The Ising ferromagnet in a field on the face-centred cubic lattice, from its Lee–Yang zeros

The infinite face-centred cubic lattice has a site at each integer (r₁,r₂,r₃). Bonds join sites that differ by (1,0,0), (0,1,0), (0,0,1), (1,−1,0), (1,0,−1) or (0,1,−1). Relative to all spins up, each bond of unlike spins has weight u = e^(−2βJ) = 5/6, and each down spin z = e^(−2βh) = 1/2. Bound p = lim (ln Z)/N per site.

Bounds, including that on the zeros' angle, are rounded outwards (lower ones down, upper ones up). Gaps come from the printed numbers.

By Lee and Yang all zeros lie at z = e^(iθ), so p is the mean of g(x) = ½ ln(1/4 + (1/2)x) over x = 2 − 2cos θ in [0, 4], and g's derivatives alternate in sign. The cluster expansion p = Σ bₖzᵏ gives cₖ = ⟨cos kθ⟩ = −k bₖ, and then ⟨x⟩ = 2 − 2c₁, ⟨x²⟩ = 6 − 8c₁ + 2c₂, and so on.

A cell has one site of coordination 12, six bonds, eight triangles and 33 four-rings. Expanding the density of down spins on Weitz's tree of self-avoiding walks gives:
b₁ = u¹², so c₁ ≈ −0.1122
b₂ = 6u²² − (13/2)u²⁴, so c₂ ≈ −0.05384
b₃ = 8u³⁰ + 42u³² − 120u³⁴ + (211/3)u³⁶, so c₃ ≈ −0.03603
b₄ = 2u³⁶ + 24u³⁸ + 123u⁴⁰ + 126u⁴² − 1653u⁴⁴ + 2322u⁴⁶ − (3777/4)u⁴⁸, so c₄ ≈ −0.02742
b₅ = 30u⁴⁴ + 96u⁴⁶ + 448u⁴⁸ + 792u⁵⁰ − 2871u⁵² − 16296u⁵⁴ + 49290u⁵⁶ − 45792u⁵⁸ + (71516/5)u⁶⁰, so c₅ ≈ −0.02232

For k = 0, 1, …, the moments mₖ = ⟨xᵏ⟩ begin 1, then about 2.22431, 6.78958, 22.7907, 80.0682, 288.923. The means of (4 − x)xᵏ begin about 1.77569, 2.10768, 4.36761, 11.0946, 31.3494. These means, and the rules and series below, use the unrounded cₖ.

A Gauss, Radau or Lobatto rule replaces the spectrum by a few weighted nodes with the same moments up to order K, fixing none, one or both ends of x's range as nodes. The others are the roots of a polynomial that is orthogonal under the weight which vanishes at those ends. The rule integrates a Hermite interpolant of g, whose remainder has one sign, so rules with a node at 0 give lower bounds and the others upper bounds.
K = 1: Lobatto gives 0.4439 g(0) + 0.5561 g(4) ≈ −0.308 + 0.225, so p ≥ −0.083.
   Gauss gives g(2.224), so p ≤ 0.155.
K = 2: Radau gives 0.2713 g(0) + 0.7287 g(3.052) ≈ −0.188 + 0.209, so p ≥ 0.021.
   Radau gives 0.6312 g(1.187) + 0.3688 g(4) ≈ −0.054 + 0.150, so p ≤ 0.096.
K = 3: Lobatto gives 0.18965 g(0) + 0.5276 g(2.072) + 0.2827 g(4) ≈ −0.1315 + 0.0664 + 0.1146, so p ≥ 0.049.
   Gauss, from the roots of x² − 4.1740x + 2.4947, gives 0.4497 g(0.7229) + 0.5503 g(3.451) ≈ −0.1106 + 0.1873, so p ≤ 0.077.

Gaps are relative to the last row's midpoint, p ≈ 0.0648.
K | p ≥ | p ≤ | gap/p
4 | 0.059 | 0.070 | 17%
5 | 0.0625 | 0.0670 | 6.9%
These rules and 5 exact moments took 1 s. Up to K = 1 the lower rules don't beat the trivial p ≥ 0. The cluster expansion begins with about 0.05608 + 0.006730 + 0.001501 + 0.0004284 ≈ 0.06474. Over a range of z, until the bounds grow wide, K = 5 gives:
z | p ≥ | p ≤
1/10 | 0.011497 | 0.011498
1/4 | 0.029902 | 0.029977
1/2 | 0.0625 | 0.0670

The magnetization is M = ⟨(3/4)/(1/4 + (1/2)x)⟩. That function's derivatives have the opposite signs, so the K = 5 rules swap sides and give 0.823 ≤ M ≤ 0.875. The lowest node of the upper rule for p, x = 0.348, proves that zeros come within 0.599 radians of z = 1.